Three qubits on a chain with ZZ coupling, and one mode with transverse coupling

With Pauli matrices X, Y, Z and an untruncated oscillator a, in units of a's quantum,
H = 0.5(Z₁ + Z₂ + Z₃) − 0.25(Z₁Z₂ + Z₂Z₃) + a†a + 0.4(X₁ + X₂ + X₃)(a + a†).
Bound the ground energy E from below, by sums of squares and by constraints on the ground state's moments.

Bounds are rounded outwards (lower ones down, upper ones up). Gaps and percentages come from the printed numbers, unless stated otherwise.

H is real and commutes with Z₁Z₂Z₃(−1)^(a†a) and the relabelling (3 → 1, 1 → 3). A Ritz state with up to 12 quanta gives E ≤ −2.28465718, which is S ≈ 0.285 below the uncoupled level at −2.000. Dropping the square A†A with A = 0.4(X₁ + X₂ + X₃) + a leaves −0.48 + 0.5(Z₁ + Z₂ + Z₃) − 0.32(X₁X₂ + X₁X₃ + X₂X₃) − 0.25(Z₁Z₂ + Z₂Z₃), so E ≥ −2.6228, a gap of 1.2 S.

Any other squares A†A may be dropped too, if what remains acts on the qubits alone. Letting A combine a, a† and qubit operators of the same symmetry gives −2.3006, closing 95% of that gap. Further terms in A, the best pair first, with the runners-up in brackets:
X₁X₃a and X₁X₃a†: −2.28561, 99.7% closed (in their place, the pair with Z₁Z₃a would reach about −2.28878 and that with Z₂a −2.29123).

Pruned and rounded, such a certificate is H = R + Σ Qᵢⱼvᵢ†vⱼ, with Q positive semidefinite and given by its lower triangle:
v = (X₁ + X₃, X₂, X₁Z₃ + Z₁X₃, X₁X₂X₃, iX₁Y₂X₃, Z₁X₂Z₃, a, a†, X₁X₃a, X₁X₃a†),
Q = [0.174; 0.038, 0.025; 0.12, 0.042, 0.123; 0.129, 0.028, 0.125, 0.225; −0.107, −0.039, −0.13, −0.197, 0.198; −0.007, −0.012, −0.02, −0.012, 0.024, 0.011; 0.081, 0.036, 0.036, −0.033, 0.026, −0.008, 0.148; −0.04, −0.018, −0.036, −0.02, 0.026, 0.008, −0.036, 0.018; 0.266, 0.004, 0.125, 0.258, −0.148, 0.031, 0.037, −0.021, 0.684; 0.093, 0.049, 0.125, 0.124, −0.148, −0.031, 0.021, −0.037, 0.036, 0.15].
Expanding reproduces H's terms with oscillators, for example:
X₁a: 0.081 − 0.04 + 0.266 + 0.093 = 0.4
X₂a: 0.036 − 0.018 + 0.258 + 0.124 = 0.4
a†a: 0.148 + 0.018 + 0.684 + 0.15 = 1
iY₁a: 0.125 − 0.125 = 0
iY₂a: 0.148 − 0.148 = 0
X₁Z₃a: 0.036 − 0.036 = 0
X₁X₂X₃a: 0.004 + 0.049 − 0.033 − 0.02 = 0
iX₁Y₂X₃a: −0.026 + 0.026 = 0
Y₁X₂Y₃a: −0.031 + 0.031 = 0
Z₁X₂Z₃a: −0.008 + 0.008 = 0
What remains is R = −1.221 + 0.26(Z₁ + Z₃) + 0.106Z₂ − 0.334(X₁X₂ + X₂X₃) − 0.26(Y₁Y₂ + Y₂Y₃) − 0.25(Z₁Z₂ + Z₂Z₃) − 0.33X₁X₃ − 0.27Y₁Y₃ + 0.024Z₁Z₃ − 0.084(X₁X₂Z₃ + Z₁X₂X₃) − 0.078X₁Z₂X₃ − 0.048Y₁Z₂Y₃, whose lowest eigenvalue gives E ≥ −2.324. This short version closes 88% of the first gap.

Allowing every A that is linear in the oscillator is the same as minimizing ⟨H⟩ over moments of degree 2 with all ⟨A†A⟩ ≥ 0, and gives −2.284673. An eigenstate also has ⟨[H, O]⟩ = 0, which that optimum violates. For example, with shares from unrounded bounds:
[H, X₁X₂a²] = −0.8(X₁a + X₂a) − 0.8X₁X₂X₃a − 2X₁X₂a² + i(X₁Y₂a² + Y₁X₂a²) − 0.5iX₁Y₂Z₃a² has the mean −3.2e-4. Imposed alone, it closes under 1% of what is left.
A ground state has ⟨O†[H, O]⟩ ≥ 0 as well, since O cannot lower its energy. One case limits the fourth moment:
O = a²: ⟨0.8(X₁a†²a + X₂a†²a + X₃a†²a) + 2a†²a²⟩ ≤ 0.

In the table O runs over the products whose commutator fits the degree, and ⟨Oᵢ†[H, Oⱼ]⟩ is a positive matrix. A row keeps the bound from a subset of its constraints if that came out higher.
constraints | moments | lower bound | gap/S | time
degree 2: squares | 67 | −2.284673 | 5.6e-5 | 20 ms
and [H, O] | 67 | −2.2846592 | 7.1e-6 | 20 ms
and O†[H, O] | 67 | −2.2846592* | 7.1e-6 | 0.2 s
degree 4: squares alone | 161 | −2.284673 | 5.6e-5 | 0.1 s
and O†[H, O] for O = a² | 161 | −2.2846654 | 2.9e-5 | 0.1 s
and [H, O] | 161 | −2.28465786 | 2.4e-6 | 0.2 s
and O†[H, O] | 161 | −2.28465786* | 2.4e-6 | 3 s
*Proved, but the solver was too inaccurate to tell whether these constraints give more.
Squares of degree 4 alone gain nothing, as their quartic terms cannot cancel. The solver's residuals are bounded with the ground state's ‖aᵏψ‖ ≤ 1.2ᵏ, which follows from taking those powers for O. Maximizing ⟨H⟩ under the last row's constraints gives E ≤ −2.28440 with no trial state.

With ⟨H⟩ held below the Ritz bound, the sixth row encloses these moments of the equal mixture of ground states:
moment | first row's optimum (uncertified) | proved
⟨Z₁⟩ | −0.845 | [−0.8454, −0.8453]
⟨Z₂⟩ | −0.870 | [−0.8705, −0.8704]
⟨Z₁Z₂⟩ | 0.774 | [0.7742, 0.7743]
⟨X₁a⟩ | −0.405 | [−0.4045, −0.4044]
⟨X₂a⟩ | −0.373 | [−0.3725, −0.3724]
⟨a²⟩ | 0.473 | [0.4725, 0.4726]
⟨a†a⟩ | 0.328 | [0.3281, 0.3282]